The one-dimensional soft-Coulomb model of [H–He–H]²⁺

Two electrons on a continuous line repel by w(r) = 1/√(r² + 1), in atomic units. Fixed nuclei of charges 1, 2 and 1 at x = −3, 0 and 3 attract each with v(x) = −1/√((x + 3)² + 1) − 2/√(x² + 1) − 1/√((x − 3)² + 1). E is the lowest singlet, and E′ the lowest triplet. Nuclear repulsion is not included.

Bounds, including those on v and orbital energies, are rounded outwards (lower ones down, upper ones up). Gaps come from the printed numbers.

Cutting the line at ±9 with Neumann conditions can only lower E, and v ≥ −0.469 outside. With one or two electrons out there, their repulsion dropped and the rest bounded as below, the energy is at least −2.163 − 0.469 = −2.632 or −2 × 0.469 = −0.938. So a lower bound for |x| < 9 holds on the whole line, up to −2.632.

At the nuclei, v(0) = −1/√10 − 2 − 1/√10 = −2.632 and v(3) = −1/√37 − 2/√10 − 1 = −1.797. Inside the cuts, orbitals 1 to 5 have energies of at least −2.163, −1.637, −1.417, −1.080, −0.790. Dropping w gives E ≥ −2 × 2.163 = −4.326.

A preliminary trial state gives E ≤ −3.64. Bazley's inequality w ≥ P[P(w + c)⁻¹P]⁻¹P − c holds for any projection P and shift c > 0. If P keeps the orbital products with energy under the cutoff −3.64 + c, all others stay at or above −3.64, and a finite matrix gives the bound. For the orbitals (1,1) alone, ⟨w⟩ ≈ 0.729 would become 1/1.418 − 0.05 ≈ 0.655 at c = 0.05. The cutoff −3.59 keeps (1,1) and (1,2), where 1/(w + 0.05) ≈ [[1.418, 0], [0, 1.855]]. From unrounded entries and orbital energies, H becomes [[−3.6694, 0], [0, −3.3094]], which gives −3.670. The best trial state's main configurations in the first eight orbitals have these uncertified weights.
orbitals | energy | in that matrix's lowest state | in the best trial state
(1,1) | −2 × 2.163 = −4.326 | 1.0000 | 0.9186
(1,3) | −2.163 − 1.417 = −3.580 | left out | 0.0626
(2,2) | −2 × 1.637 = −3.274 | left out | 0.0150
(2,4) | −1.637 − 1.080 = −2.717 | left out | 0.0017
(1,5) | −2.163 − 0.790 = −2.953 | left out | 0.0008
(3,3) | −2 × 1.417 = −2.834 | left out | 0.0004
all others | – | under 0.0005 | 0.0009

Rayleigh–Ritz with walls at ±9 gives upper bounds, and gaps are relative to w's effect, 0.678.
c | cutoff | Neumann states | lower | upper | gap | time
0.05 | −3.59 | 2 | −3.670 | −3.595 | 11% | 20 ms
0.7 | −2.94 | 7 | −3.6508 | −3.6430 | 1.2% | 20 ms
1.5 | −2.14 | 18 | −3.6487 | −3.6469 | 0.27% | 20 ms
3 | −0.64 | 58 | −3.64811 | −3.64777 | 0.050% | 30 ms
10 | 6.36 | 250 | −3.6480019 | −3.6479960 | 0.00087% | 70 ms
So −3.6480019 ≤ E ≤ −3.6479960. Removing one electron leaves [H–He–H]³⁺ in [−2.16236, −2.16235], costing 1.4856360 to 1.4856519.

The same method encloses the other state.
state | bound without w (inside the cuts) | main orbitals and weight | lower | upper | minus E
lowest triplet | −3.800 | (1,2), 96% | −3.4119826 | −3.4119781 | [0.2360134, 0.2360238]

Moving the three nuclei gives:
spacings | nuclear repulsion | that plus E | E′ − E
2, 2 | 4w(2) + w(4) = 2.0314 | [−2.18877, −2.18876] | [0.34123, 0.34125]
2.5, 2.5 | 4w(2.5) + w(5) = 1.6817 | [−2.22157, −2.22155] | [0.27343, 0.27345]
3, 3 | 4w(3) + w(6) = 1.42931005 | [−2.2186919, −2.2186859] | [0.2360134, 0.2360238]
3.5, 3.5 | 4w(3.5) + w(7) = 1.2403 | [−2.20534, −2.20532] | [0.21478, 0.21480]
4.5, 4.5 | 4w(4.5) + w(9) = 0.9782 | [−2.18273, −2.18272] | [0.19171, 0.19174]
So along this path the total has a local minimum between (2, 2) and (3, 3).